Temple and Lehmann bounds for a sum of two powers in the s wave

In the continuum in three dimensions, H = −∇² + V(r) (ħ = 1, mass ½), with V(r) = r² + 0.2r^(3/2). Bound the lowest level E with ℓ = 0, using N-term polynomials in r times r e^(−1.25r) or in r² times r e^(−0.5r²) as reduced radial functions. Errors are relative to the kinetic energy.

Bounds are rounded outwards (lower ones down, upper ones up), and Temple's parameter ρ is rounded down. Errors and the gap come from the printed numbers.

Temple's bound, E ≥ ⟨H⟩ − σ²/(ρ − ⟨H⟩) with σ² = ⟨H²⟩ − ⟨H⟩², follows from (H − E)(H − ρ) ≥ 0. It needs a ρ above ⟨H⟩ and no higher than the rest of this sector's spectrum. Interval arithmetic shows V ≥ r². That harmonic potential, a constant plus b²r² with b = 1, adds b(4n + 3) to that constant for n nodes. It therefore has its second level at 1·7 ≈ 7.000, so take ρ = 7. For reference, node counting gives 3.24980286 < E < 3.24980287, with a kinetic energy near 1.59. The tables give the N-term Ritz upper bound, that state's variance and Temple bound, and Lehmann's lower bound. Brackets give errors from the middle of the node count's interval.

For u = r e^(−1.25r), Hu/u = 2.5/r − 1.5625 + 0.2r^(3/2) + r². ⟨1/r⟩ = 5/4 = 1.25, ⟨r^(3/2)⟩ = 21√10 √π/80 ≈ 1.47131 and ⟨r²⟩ = 1.92, so ⟨H⟩ ≈ 3.77676. The square is 6.25/r² − 7.8125/r + 2.44140625 + √r + 5r − 0.625r^(3/2) − 3.125r² + 0.04r³ + 0.4r^(7/2) + r⁴, so ⟨H²⟩ ≈ 19.5313 − 9.7656 + 2.4414 + 1.0509 + 6.0000 − 0.9196 − 6.0000 + 0.1536 + 2.3306 + 9.2160 ≈ 24.039 and σ² ≈ 9.775. Temple subtracts 9.775/3.223 ≈ 3.033.
With u normalized and ru added, the matrices of 1, H and H² are S ≈ [[1, 1.2], [1.2, 1.92]], H ≈ [[3.77676, 4.99467], [4.99467, 11.3813]] and G ≈ [[24.0386, 27.4814], [27.4814, 108.872]]. From the unrounded entries, Ritz's equation is λ² − 13.8447λ + 37.5784 ≈ 0. Lehmann's bound, the best Temple bound in the span, is the root below ρ of det(G − ρH − λ(H − ρS)), here λ² − 28.2513λ + 25.4046 ≈ 0.
N | Ritz | its σ² | its Temple bound | Lehmann
1 | 3.78 (33%) | 9.77 | 0.74 (158%) | 0.74 (158%)
2 | 3.7067 (29%) | 12.206 | 0.0003 (204%) | 0.92 (147%)
3 | 3.47 (14%) | 4.17 | 2.28 (61%) | 2.81 (28%)
4 | 3.291 (2.6%) | 1.43 | 2.90 (22%) | 3.13 (7.5%)
6 | 3.271 (1.3%) | 1.26 | 2.93 (20%) | 3.172 (4.9%)
8 | 3.2517 (0.12%) | 0.145 | 3.213 (2.3%) | 3.239 (0.68%)
At N = 8 (0.1 s), the Ritz state's innermost 1% of probability carries 29% of σ², and its outermost 1% carries 62%.

For u = r e^(−0.5r²), Hu/u = 3 + 0.2r^(3/2). ⟨r^(3/2)⟩ ≈ 1.278457, so ⟨H⟩ ≈ 3.2556914. The square is 9 + 1.2r^(3/2) + 0.04r³, so ⟨H²⟩ ≈ 9.00000 + 1.53415 + 0.09027 ≈ 10.62442 and σ² ≈ 0.02489. Temple subtracts 0.02489/3.744 ≈ 0.006648.
Adding r²u gives S ≈ [[1, 1.5], [1.5, 3.75]], H ≈ [[3.25569, 5.07531], [5.07531, 19.1197]] and G ≈ [[10.6244, 17.9897], [17.9897, 114.106]]. From the unrounded entries, Ritz's equation is λ² − 10.7351128λ + 24.3261713 ≈ 0. Lehmann's is λ² − 10.8609569λ + 24.7342517 ≈ 0.
N | Ritz | its σ² | its Temple bound | Lehmann
1 | 3.2557 (0.37%) | 0.0249 | 3.24904 (0.048%) | 3.24904 (0.048%)
2 | 3.249895 (0.0058%) | 0.000795 | 3.24968 (0.0077%) | 3.24968 (0.0077%)
3 | 3.2498106 (0.00049%) | 0.000105 | 3.249782 (0.0013%) | 3.249782 (0.0013%)
4 | 3.24980453 (0.00010%) | 0.0000313 | 3.2497961 (0.00043%) | 3.2497962 (0.00042%)
6 | 3.24980310 (0.000015%) | 6.89×10⁻⁶ | 3.2498012 (0.00010%) | 3.2498012 (0.00010%)
8 | 3.249802928 (4.0×10⁻⁶%) | 2.544×10⁻⁶ | 3.24980224 (0.000039%) | 3.24980224 (0.000039%)
At N = 8 (90 ms), the Ritz state's innermost 1% of probability carries 32% of σ², and its outermost 1% carries 15%. The node count's ρ = 7.47 would take Lehmann's bound to 3.24980232 (0.000034%).

With ρ = 7, the tables give at best 3.24980224 ≤ E ≤ 3.249802928, a gap of 0.000043%.